Weighted clusters for a compass–Γ-type model on the hyperkagome lattice, K = (−1, −1, −1), Γ = −0.3

Spins 1/2 with Pauli matrices σ = (X, Y, Z) sit on the infinite hyperkagome lattice (corner-sharing triangles in three dimensions). Its 3D cell has six sites (A1, A2, B1 to B4), and B2(1,0,1) is B2 shifted by (1,0,1) cells. Each cell's twelve bonds form three symmetry classes:
class 1, K₁ = −1: x-bonds A1–B1, A1–B4, A2–B2(1,0,1), A2–B3 (making three-site paths)
class 2, K₂ = −1: y-bonds A1–B2, A1–B3; z-bonds A2–B1(1,0,0), A2–B4(0,−1,0) (making three-site paths)
class 3, K₃ = −1: y-bonds B1–B2(0,0,1), B3–B4(0,−1,0); z-bonds B1–B3, B2–B4 (making chains)
H = Σ K σᵞᵢσᵞⱼ + Γ Σ (σᵅᵢσᵝⱼ + σᵝᵢσᵅⱼ) counts each bond once, with Γ = −0.3. Here γ is the bond's own axis, and α and β are the other two. Bound the ground-state energy per site, e.

Bounds are rounded outwards (lower ones down, upper ones up). Unless stated otherwise, gaps and percentages come from the printed numbers.

Let k₁, k₂, k₃ be the means of ⟨σᵞσᵞ⟩ over each class and g₁, g₂, g₃ those of ⟨σᵅσᵝ + σᵝσᵅ⟩ over each class. Then e = −(2/3)k₁ − (2/3)k₂ − (2/3)k₃ − 0.2 g₁ − 0.2 g₂ − 0.2 g₃. A symmetry that permutes the bonds' axes permutes X, Y and Z with them, by a rotation that includes time reversal if the permutation is odd. One bond is diagonal in Bell states, with levels 1, 1, −0.4, −1.6. Term by term, e ≥ −2 × 1.6 = −3.2000.

Any state bounds e from above. These repeat a unit along the given cell vectors, perhaps with commuting or disjoint gates on top, so that interval arithmetic can evaluate them on the infinite lattice.
optimized unit | repeated by | e ≤
six unentangled spins | (1,0,0) (0,1,0) (0,0,1) | −1.1386
six spins with 12 commuting gates exp(−iθSᶻSᶻ), one a bond, in local axes | (1,0,0) (0,1,0) (0,0,1) | −1.3673
one 13-site and one 11-site cluster | (2,1,1) (0,1,1) (0,1,−1) | −1.3205
one 13-site and one 11-site cluster joined by five 4-site gates | (1,2,1) (1,0,1) (1,0,−1) | −1.4031

For Anderson's cluster bound, spread one cell's total couplings, −4 for k₁, −4 for k₂, −4 for k₃, −1.2 for g₁, −1.2 for g₂ and −1.2 for g₃, over the matching terms in a cluster, to make an operator W. Averaged over its symmetry copies, ⟨W⟩ = 6e in the ground state, so e ≥ λ/6 for its lowest eigenvalue λ. The weights can be tuned, and other terms added with weights that cancel over equivalent places, since neither changes that average. These are five of 38 clusters tried with tuned weights, each the best trade-off of bound and simplicity in its size range, except III, picked as a weaker contrast:
I, B1 with its four neighbours: B1, A1, B3, A2(−1,0,0), B2(0,0,1)
II, B1 with its four neighbours and two further sites: B1, A1, B3, A2(−1,0,0), B2(0,0,1), B4(−1,−1,0), B3(−1,0,0)
III, A1 with its four neighbours and two further sites: A1, B1, B4, B2, B3, A2(−1,0,0), A2(0,1,0)
IV, B1 with its four neighbours and three further sites: B1, A1, B3, A2(−1,0,0), B2(0,0,1), B4(−1,−1,0), B3(−1,0,0), B4(0,0,1)
V, A1 with its four neighbours and six further sites: A1, B1, B4, B2, B3, A2(−1,0,0), A2(0,1,0), B2(0,0,1), B3(0,1,0), A2, A2(−1,0,−1)

The table has certified lower bounds on e, with the number of free weights in brackets. The gap is from a row's best bound to the best trial state's energy, relative to that energy's magnitude, 1.4031.
cluster | sites | bonds by class | equal weights | tuned weights | added pair terms | added four-site terms | gap | seconds
I | 5 | 2+2+2 | −1.6424 | −1.5826 (6) | −1.5478 (30) | none free | 10% | 0.4
II | 7 | 3+3+3 | −1.6162 | −1.5298 (12) | −1.4747 (75) | not run | 5.1% | 3
III | 7 | 2+4+2 | −1.7012 | −1.6585 (2) | −1.5810 (10) | not run | 13% | 0.3
IV | 8 | 3+3+4 | −1.6396 | −1.5217 (14) | −1.4642 (103) | not run | 4.4% | 7
V | 11 | 6+4+4 | −1.5665 | −1.4971 (8) | −1.4506 (58) | not run | 3.4% | 24
On V, tuned weights close 42% of the gap from −1.5665 and added pair terms 28%. The 5 sites of I beat the 7 of III by 0.0332.

Number the sites of V from 1 to 11. Each row's terms share its weight evenly.
for | terms | equal weight | mean in a ground state of that W | tuned weight
k₁ | 1–2, 1–3 | −4/3 | 0.298 | −2.9
k₁ | 4–11, 5–10 | −4/3 | 0.635 | −0.5
k₁ | 6–8, 7–9 | −4/3 | 0.546 | −0.6
k₂ | 1–4, 1–5 | −2 | 0.525 | −2.4
k₂ | 2–6, 3–7 | −2 | 0.561 | −1.6
k₃ | 2–5, 3–4 | −2 | 0.464 | −2.1
k₃ | 2–8, 3–9 | −2 | 0.509 | −1.9
g₁ | 1–2, 1–3 | −0.4 | 0.663 | −0.9
g₁ | 4–11, 5–10 | −0.4 | 1.224 | −0.2
g₁ | 6–8, 7–9 | −0.4 | 1.095 | −0.1
g₂ | 1–4, 1–5 | −0.6 | 0.902 | −0.7
g₂ | 2–6, 3–7 | −0.6 | 0.920 | −0.5
g₃ | 2–5, 3–4 | −0.6 | 0.733 | −0.8
g₃ | 2–8, 3–9 | −0.6 | 0.974 | −0.4
Equal weights let k₁ be 0.298 on 1–2 but 0.635 on the equivalent 4–11. Tuning gives these two terms the weights −1.5 and −0.25, and both means become 0.427 in a mixture of the tuned W's lowest states. With these rounded weights, interval Cholesky factorization proves W ≥ −8.9847, so e ≥ −1.4975. The table's −1.4971 comes from a separate certificate, with the weights tuned to seven decimals.

That optimum still tells apart operators that the lattice makes equivalent. Added terms equalize the sets (a), (b) and (c) in turn, each the best of up to four tried, using six of the 50 further free weights.
set | added terms | mean just before its turn | weight
(a) | Y₁X₂, Y₁X₃ | 0.189 | −0.13
(a) | X₄Z₁₁, X₅Z₁₀ | 0.090 | −0.42
(a) | Z₆X₈, Z₇X₉ | 0.313 | 0.55
(b) | X₁Z₂, X₁Z₃ | 0.195 | −0.3
(b) | Y₅X₁₀, Y₄X₁₁ | 0.152 | −0.26
(b) | X₆Y₈, X₇Y₉ | 0.398 | 0.56
(c) | X₁Y₂, X₁Y₃ | 0.056 | −0.26
(c) | Z₅X₁₀, Z₄X₁₁ | 0.216 | 0.22
(c) | X₆Z₈, X₇Z₉ | 0.133 | 0.04
The 14 earlier weights are now −2.69, −0.71, −0.6, −2.4, −1.6, −2.12, −1.88, −1.06, −0.18, 0.04, −0.67, −0.53, −0.73, −0.47. With this rounding, W ≥ −8.8620, so e ≥ −1.4770, a gain of 0.0205. With unrounded weights, the three steps bring 24%, 60% and 16% of the gain. The table's −1.4506 comes from a separate certificate, with all 58 free weights tuned to seven decimals.

The best lower bound is the table's entry for V with added pair terms, whose certificate isn't printed. So −1.4506 ≤ e ≤ −1.4031, which is 0.2645 to 0.3120 below the unentangled state's −1.1386. Diagonalizing 12 sites with periods (1,1,0) (1,0,1) (0,1,1) gives an uncertified −1.4164.
uncertified mean | optimum of cluster V | best trial state | difference × coefficient in e
k₁ | 0.4281 | 0.4010 | 0.0181
k₂ | 0.5358 | 0.5316 | 0.0028
k₃ | 0.4748 | 0.4443 | 0.0203
g₁ | 0.8424 | 0.9045 | −0.0124
g₂ | 0.7833 | 0.7228 | 0.0121
g₃ | 0.8313 | 0.7988 | 0.0065
The last column adds up to 0.0474, which differs from cluster V's gap of 0.0475 owing to rounding.

Retuning cluster IV, without added terms, at other values of Γ gives these bounds, beside some of its uncertified means:
Γ | e ≥ | g₁ | g₂ | g₃
−0.9 | −2.6496 | 0.95 | 0.98 | 0.97
−0.7 | −2.2648 | 0.94 | 0.96 | 0.96
−0.5 | −1.8868 | 0.93 | 0.92 | 0.95
−0.1 | −1.1893 | 0.82 | 0.65 | 0.76
0.1 | −1.1748 | −0.72 | −0.55 | −0.57
0.5 | −1.7466 | −0.77 | −0.72 | −0.78
Used as a trial state at another Γ, the original ground state has energy e + ((2/3)g₁ + (2/3)g₂ + (2/3)g₃)(Γ + 0.3), which can't be below that row's bound. Since e ≤ −1.4031, Γ = −0.1 gives (2/3)g₁ + (2/3)g₂ + (2/3)g₃ ≥ (−1.1893 + 1.4031)/0.2 ≥ 1.069 and Γ = −0.9 gives (2/3)g₁ + (2/3)g₂ + (2/3)g₃ ≤ (−2.6496 + 1.4031)/(−0.6) ≤ 2.078.